A moment bootstrap for the Hubbard model on the staggered dimer ladder at n = 1

Spin-½ electrons move on an infinite one-dimensional lattice with sites A, B, C and D in each cell. Each cell's bonds, with the far end's cell offset in brackets, are of three types:
  α (strong legs): A–B, D–C(1), with t = 1
  β (weak legs): C–D, B–A(1), with t = 0.8
  γ (rungs): A–C, B–D, with t = 0.5
Each site has three bonds.

  H = −Σ_bonds t T_ij + Σ_sites (U/2) q_i²,

with T_ij = Σ_σ (c†_iσ c_jσ + h.c.) and q_i = n_i − 1. Here U = 16. There is n = 1 electron per site, and e is the ground-state energy per site. Which families of operators raise the lower bound on e most?

Bounds on e are rounded outwards (lower ones down, upper ones up). Gaps and percentages come from the rounded bounds.

For any operators O_a, the matrix ⟨O_a† O_b⟩ is positive semidefinite. The expectation values (moments) of a ground state averaged over the symmetries of H, particle–hole included, obey this. So the least energy of all symmetric moments that do, and that have the given density, is a lower bound, which a sum of squares certifies. Sites are named by position, so B1 is site B of cell 1. The equation of motion
  [c↑(A1), H] = −0.8 c↑(B0) + 16(n↓(A1) − ½) c↑(A1) − c↑(B1) − 0.5 c↑(C1)
suggests which O to try.

Positive density matrices on single bonds, kept throughout, give e ≥ −0.61411. At that optimum the amplitudes g = ⟨c†_i↑ c_j↑⟩ around a site have Σg² = 3 × 0.249² ≈ 0.186, within Pauli's limit ⟨n↑⟩(1 − ⟨n↑⟩) = 0.500 × 0.500 ≈ 0.250. Operators are taken from windows: those of radius 0 to 4, counted in bonds, around the site A0 hold 1, 4, 8, 12 and 16 sites. Taking as O every c_i and c†_i in the largest window gives −0.61244. That optimum has Σg² = 3 × 0.237² ≈ 0.169. The site is empty, spin up, spin down or doubly occupied with probabilities 0.030, 0.470, 0.470 and 0.030, for which Cauchy–Schwarz allows 0.470(√0.030 + √0.030)² ≈ 0.056, so no state has these moments. Adding b_iσ = (2n_i,−σ − 1)c_iσ gives −0.22502. With windows of radius 0, 1, 2, 3 and 4 this bound is −0.61411, −0.22966, −0.22517, −0.22503 and −0.22502.

Upper bounds come from trial states. Uncorrelated sites, filled at random so as to minimize just the on-site terms, have energy 0. A Hartree–Fock state (local spins up to 0.49, hardly any net spin) gives e ≤ −0.11742. Matrix-product states of bond dimension 16, 40 and 100 give e ≤ −0.15153, −0.15716 and −0.15769. A gap is the distance from a lower bound to −0.15769, relative to the energy 0.15769 gained over the uncorrelated sites.

Each round now tries every remaining family and keeps the best. One-site operators fill the window of radius 3, and the others that of radius 2, which has 9 bonds. Here a pair i, j is a bond; a triple i, j, k is any three connected sites; l is two bonds from i; S is the spin. Adjoints and all spin components are included. The 4-site ρ is the density matrix of the sites A0 B0 C0 D0. A ground state also has ⟨[H, O]⟩ = 0, which is tried for number-conserving O of low degree whose equation needs no new moments. Trials above a size limit were skipped. Each entry is the rise of the rounded lower bound, in percent of the distance 0.06733 from −0.22502 to the upper bound, and 0 stands for anything under 0.05.
family | new moments at first | round 1 | round 2 | round 3
{n_i, n_i², S_i, c†_i c_j} | 125 | 0 | 0 | 0
{c_i c_i, c_i c_j} | 46 | 0 | 0 | 0
q_i c_j | 90 | 14.8 | 0.4 | 0.1
S_i c_j | 115 | 75.6 | kept | kept
c†_i c_j c_j | 87 | 1.6 | 0.2 | 0.1
q_i q_j | 17 | 0 | 0 | 0
S_i b_j | 115 | 74.5 | 10.8 | kept
q_i b_j | 90 | 12.6 | 0.1 | 0.1
c†_i c_j c_k | 798 | 5.2 | 7.5 | not tried
c_i c_j c_k | 143 | 0 | 0 | 0
c†_i c_l | 90 | 0 | 0 | 0
S_i c_l | 154 | 11.6 | 6.6 | 4.3
4-site ρ | 260 | 0 | 1.6 | 1.3
⟨[H, O]⟩ = 0 | 0 | 0 | 0.1 | 0
Once S_i c_j is in, the gain from 4-site ρ grows from 0% to 1.6%. Most of what S_i b_j offered in round 1 is also supplied by S_i c_j. Most of what q_i c_j offered in round 1 is also supplied by S_i c_j.

In the ladder each row adds to those above it. The last columns are some uncertified means at one optimum. Sums and limits use their unrounded values.
added | moments | largest matrix | seconds for this solve alone | lower bound | gap | q_i² | T_ij on α | T_ij on β | T_ij on γ | S_i·S_j on γ | Σg² | its Cauchy–Schwarz limit
bonds only | 19 | 4 | <0.1 | −0.61411 | 289% | 0.067 | 0.997 | 0.997 | 0.997 | −0.700 | 0.186 | 0.062
c_i | 31 | 16 | <0.1 | −0.61244 | 288% | 0.060 | 0.950 | 0.950 | 0.950 | −0.705 | 0.169 | 0.056
b_i | 59 | 32 | <0.1 | −0.22502 | 43% | 0.026 | 0.461 | 0.364 | 0.217 | −0.411 | 0.024 | 0.025
S_i c_j | 174 | 50 | <0.1 | −0.17410 | 10% | 0.022 | 0.410 | 0.278 | 0.126 | −0.196 | 0.016 | 0.021
S_i b_j | 356 | 68 | 0.2 | −0.16683 | 5.8% | 0.020 | 0.407 | 0.244 | 0.113 | −0.200 | 0.015 | 0.020
S_i c_l | 654 | 88 | 0.4 | −0.16394 | 4.0% | 0.020 | 0.419 | 0.221 | 0.104 | −0.168 | 0.015 | 0.020
A spin with three neighbours has Σ_j S_i·S_j ≥ −1.25. In the row 'b_i', a site holds a spin with probability 0.974, which allows −1.218, yet the sum is −1.527. The later rows respect this to 0.01.

From the bound −0.16394 after round 3, leaving out c_i costs 0.19855; b_i costs 0.19685; S_i b_j costs 0.00572; S_i c_j costs 0.00494; S_i c_l costs 0.00289.

The gap 0.00625 of the best bound splits among the terms of H by the difference of their uncertified means:
term | coefficient per site | mean in the bound | in the best trial state | part of the gap
q_i² | 8 | 0.02000 | 0.01915 | −0.00680
T_ij on α bonds | −0.5 | 0.41892 | 0.44786 | −0.01447
T_ij on β bonds | −0.4 | 0.22098 | 0.16547 | 0.02220
T_ij on γ bonds | −0.25 | 0.10423 | 0.08299 | 0.00531
These approximate parts add up to 0.00624.

Result: −0.16394 ≤ e ≤ −0.15769, a gap of 4.0%. The best mean-field energy found, −0.11742, is too high by 0.04027 to 0.04652.